Quantum bond vibrations in an acyclic C₁₁H₁₃⁻ skeleton

In a Su–Schrieffer–Heeger model without Coulomb terms, 12 π electrons in all, each of spin ½, move on 11 carbon atoms, bonded along 1–2–3–4–5–6–7–8–9, 2–11, 7–10. The one-electron matrix h has −t on each of the 10 bonds, and each t is the coordinate of its own untruncated oscillator, with the potential (t − 1)²/κ and the quantum ω. In units of an unstrained bond's hopping, κ = 0.4 and ω = 0.05. Enclose the ground energy E, counted from the free oscillators' zero-point energy.

Bounds are rounded outwards (lower ones down, upper ones up), and both terms of a bond's energy are rounded so as to lower it. The tables' gaps come from the printed numbers.

At t = 1, det(x + h) = x(x⁴ − 4x² + 2)(x⁶ − 6x⁴ + 8x² − 1). The occupied Hückel levels are −2.029, −1.848, −1.321, −0.765, −0.373, 0, which give −12.672. A Lewis structure that doubles 2–11, 3–4, 5–6, 7–10, 8–9, at t = 1.4, gives E ≤ −5·2.4 = −12.

At any geometry the electrons' energy is at least −tr|X| + μ, with X = h − μ, and tr|X| ≤ tr(A + XA⁻¹X)/2 for every matrix A > 0. That is quadratic in the t's, so H lies above a set of softened harmonic oscillators. For μ = 0 and a diagonal A, each atom adds −A/2. A bond gains −ct², with c the mean of 1/A on its two atoms, and its ground energy is −c/(1 − κc) + (ω/2)(√(1 − κc) − 1).
A = 1.8, as in McClelland's bound, gives E ≥ −11·0.9 − 10(0.7143 + 0.003) = −17.073. Better, take A = 1.3 on the four atoms with one bond, 1.8 on the five atoms with two bonds and 2.2 on the two atoms with three bonds:
one bond of type 1–2: c = 155/234, 1 − κc = 86/117, energy −0.9012 − 0.0036
three bonds of type 1–3: c = 175/286, 1 − κc = 108/143, energy −0.8102 − 0.0033
three bonds of type 2–2: c = 5/9, 1 − κc = 7/9, energy −0.7143 − 0.003
three bonds of type 2–3: c = 50/99, 1 − κc = 79/99, energy −0.633 − 0.0027
So E ≥ −(4·1.3 + 5·1.8 + 2·2.2)/2 − 1·0.9048 − 3·0.8135 − 3·0.7173 − 3·0.6357 = −16.7043.

From above, relaxing the bonds to t = 1 + κp, with p the bond order, moves the levels to −2.51, −2.28, −1.68, −1.06, −0.57, 0, at an elastic cost of 1.776. From the unrounded levels, that determinant gives E ≤ −14.423, and mixing in states with one phonon and one electron–hole pair gives E ≤ −14.433 (20 ms). The unrounded levels' HOMO–LUMO gap goes from 0.373 to 0.569. The tables give upper minus lower bound relative to the upper bound's gain over Hückel, here 1.761. The choice A = |X|, with μ at the Fermi level, makes the inequality exact at one geometry. At the relaxed one its diagonal is 0.97, 2.08, 1.54, 1.65, 1.63, 1.56, 2.00, 1.69, 1.28, 1.12, 0.97. The first two rows are worked above, and each later bound is a separate certificate with a full matrix A.
A | E ≥ | gap
a number | −17.073 | 150%
by number of bonds | −16.7043 | 129%
|X| with every t ≈ 1.25 | −14.635 | 11%
|X| at the relaxed geometry | −14.485 | 3.0%
optimized (50 ms) | −14.484 | 2.9%

At the relaxed geometry the comparison potential touches the true one and is convex, so for classical nuclei that geometry is the global minimum (to 10⁻⁶ in energy). The optimized A leaves frequencies of 0.47, 0.67, 0.69, 0.75, 0.77, 0.79, 0.85, 0.87, 0.89, 0.90 times ω. Against the determinant it loses 0.061, 1.9% of that in the potential's minimum and 98.1% in zero-point energy, while the phonon admixture gains 0.010. Uncertified:
bonds | Hückel p | relaxed t | mean t in the lower bound
1–2, 2–11 | 0.64 | 1.26 | 1.26
2–3 | 0.41 | 1.15 | 1.15
3–4 | 0.79 | 1.33 | 1.33
4–5 | 0.51 | 1.18 | 1.18
5–6 | 0.78 | 1.33 | 1.32
6–7 | 0.45 | 1.16 | 1.16
7–8 | 0.40 | 1.14 | 1.14
7–10 | 0.79 | 1.34 | 1.33
8–9 | 0.91 | 1.37 | 1.37

one change | range of relaxed t | E ≥, relaxed A | E ≥, optimized A | E ≤ | gap
ω = 0.03 | as above | −14.461 | −14.461 | −14.429 | 1.8%
ω = 0.3 | as above | −14.791 | −14.759 | −14.478 | 16%
ω = 0.5 | as above | −15.036 | −14.961 | −14.507 | 25%
ω = 1 | as above | −15.647 | −15.423 | −14.566 | 45%
κ = 0.1 | 1.04 to 1.09 | −13.123 | −13.123 | −13.108 | 3.4%
κ = 0.2 | 1.08 to 1.18 | −13.575 | −13.575 | −13.547 | 3.2%
κ = 0.3 | 1.11 to 1.28 | −14.029 | −14.028 | −13.989 | 3.0%
κ = 1.2 | 1.35 to 2.15 | unstable | −18.221 | −18.079 | 2.6%
κ = 1.5 | 1.40 to 2.44 | unstable | −19.673 | −19.479 | 2.9%